Consistent marginals for the spin-½ Heisenberg tetramerized chain with a field along z

Each cell n ∈ ℤ has spins aₙ, bₙ, cₙ and dₙ of length ½ (ħ = 1), and

H = Σₙ [aₙ·bₙ + bₙ·cₙ + cₙ·dₙ + 1.5 dₙ·aₙ₊₁ − 1.5 (aᶻₙ + bᶻₙ + cᶻₙ + dᶻₙ)].

Bound the ground-state energy per cell, e, by requiring a cluster's density matrix to look translation invariant.

Gaps and percentages come from the printed, rounded numbers, unless stated otherwise.

On the consecutive sites a₁, b₁, c₁, d₁, a₂, b₂, c₂ (written a₁…c₂), sharing each term equally among its copies gives

K = (1/2) (a₁·b₁ + a₂·b₂ + b₁·c₁ + b₂·c₂) + c₁·d₁ + (3/2) d₁·a₂ − (3/4) (aᶻ₁ + aᶻ₂ + bᶻ₁ + bᶻ₂ + cᶻ₁ + cᶻ₂) − (3/2) dᶻ₁,

whose translates add up to H. The lowest sectors of K begin at −2.557 for total Sᶻ = ½ (35 states), −2.8613 for 3/2 (21) and −2.807 for 5/2 (7). So e ≥ −2.8613 (bounds are verified and rounded outwards). Averaged over translations, the true state has the same reduced density matrix (marginal) on a₁b₁c₁ and a₂b₂c₂, and minimizing ⟨K⟩ under that condition raises the bound to −2.6115. To see what matters, each row below requires one more operator to have the same mean on all its copies in the cluster. Each was picked for its gain and simplicity, from up to 13 tried at that step.

operator | copies' means in the previous optimal density matrix | e ≥ | part of the full gain so far | lost if only this row is dropped (from unrounded values)
aᶻₙ | 0.42, −0.17 | −2.7364 | 50% | 54%
bₙ·cₙ | −0.26, 0.19 | −2.6776 | 74% | 5%
cᶻₙ | 0.26, 0.38 | −2.6659 | 78% | 18%
aₙ·bₙ | −0.41, −0.18 | −2.62011 | 97% | 18%
aˣₙcˣₙ + aʸₙcʸₙ | 0.18, 0.10 | −2.6122 | 99.7% | 3%

The multipliers of these conditions add terms that cancel between translates. Rounded, they give the certificate

K′ = 0.2 a₁·b₁ + 0.8 a₂·b₂ + 0.8 b₁·c₁ + 0.2 b₂·c₂ + c₁·d₁ + 1.5 d₁·a₂ − 0.1 aᶻ₁ − 1.4 aᶻ₂ − 0.75 bᶻ₁ − 0.75 bᶻ₂ − 1.3 cᶻ₁ − 0.2 cᶻ₂ − 1.5 dᶻ₁ + 0.2 (aˣ₁cˣ₁ + aʸ₁cʸ₁) − 0.2 (aˣ₂cˣ₂ + aʸ₂cʸ₂).

The lowest sectors of K′ begin at −2.572 for total Sᶻ = ½, −2.62855 for 3/2 and −2.601 for 5/2. So e ≥ −2.6286. The last row's −2.6122 uses the multipliers before rounding, and the full −2.6115 uses all the conditions, in separate certificates.

Matrix-product states of bond dimension χ give e ≤ −2.587 (χ = 2), −2.6014 (χ = 4) and −2.6015 (χ = 8 to 32). The best product state found has −2.1385, so the correlation energy is about 0.4630. The table's three lower bounds impose no condition, equal means for the terms of H, and equal marginals. The gap from the third to −2.6015 is given relative to the correlation energy.

best cluster tried of each length | states | no condition | terms of H | marginals | gap | time
b₁…b₂ | 32 | −2.660 | −2.634 | −2.634 | 7.0% | 0.05 s
b₁…c₂ | 64 | −2.804 | −2.615 | −2.615 | 2.9% | 0.08 s
a₁…c₂ | 128 | −2.8613 | −2.615 | −2.6115 | 2.2% | 0.2 s
b₁…a₃ | 256 | −2.796 | −2.613 | −2.6079 | 1.4% | 0.3 s
b₁…b₃ | 512 | −2.666 | −2.6068 | −2.6040 | 0.54% | 1 s
a₁…b₃ | 1024 | −2.808 | −2.6068 | −2.6029 | 0.30% | 5 s

Hence −2.6029 ≤ e ≤ −2.6015. The lower bound comes from the marginals on a₁…b₃, by a separate certificate that is not printed. On a₁…b₃, operators outside H close 74% of the gap left at −2.6068.

uncertified mean (a selection) | optimum on 7 spins | on 10 | trial state
aₙ·bₙ | −0.198 | −0.183 | −0.180
bₙ·cₙ | 0.055 | 0.101 | 0.112
cₙ·dₙ | −0.202 | −0.183 | −0.180
dₙ·aₙ₊₁ | −0.534 | −0.562 | −0.569
aᶻₙ | 0.105 | 0.093 | 0.090
bᶻₙ | 0.386 | 0.405 | 0.410
cᶻₙ | 0.384 | 0.405 | 0.410
dᶻₙ | 0.102 | 0.093 | 0.090

The optimum has entropy 0.94 bits on a₁…c₂ but 1.45 on a₁b₁c₁, a drop that no translation-invariant state can have. On a₁…b₃ the drop is 0.14 bits.

With coefficient g on O = aᶻₙ + bᶻₙ + cᶻₙ + dᶻₙ, equal marginals within a₁…b₃ and freshly optimized trial states with χ ≤ 16 give:

g | e ≥ | e ≤ | product state | gap | ⟨O⟩ at the optimum | in the trial state
−0.375 | −2.084 | −2.068 | −1.189 | 1.8% | 0.125 | 0.000
−0.75 | −2.170 | −2.142 | −1.380 | 3.7% | 0.327 | 0.325
−1.5 | −2.6029 | −2.6015 | −2.1385 | 0.30% | 0.996 | 1.000
−2.25 | −3.3987 | −3.3926 | −3.3764 | 38% | 1.592 | 1.551
−3 | −4.875001 | −4.874999 | −4.875000 | too little correlation energy | 2.000 | 2.000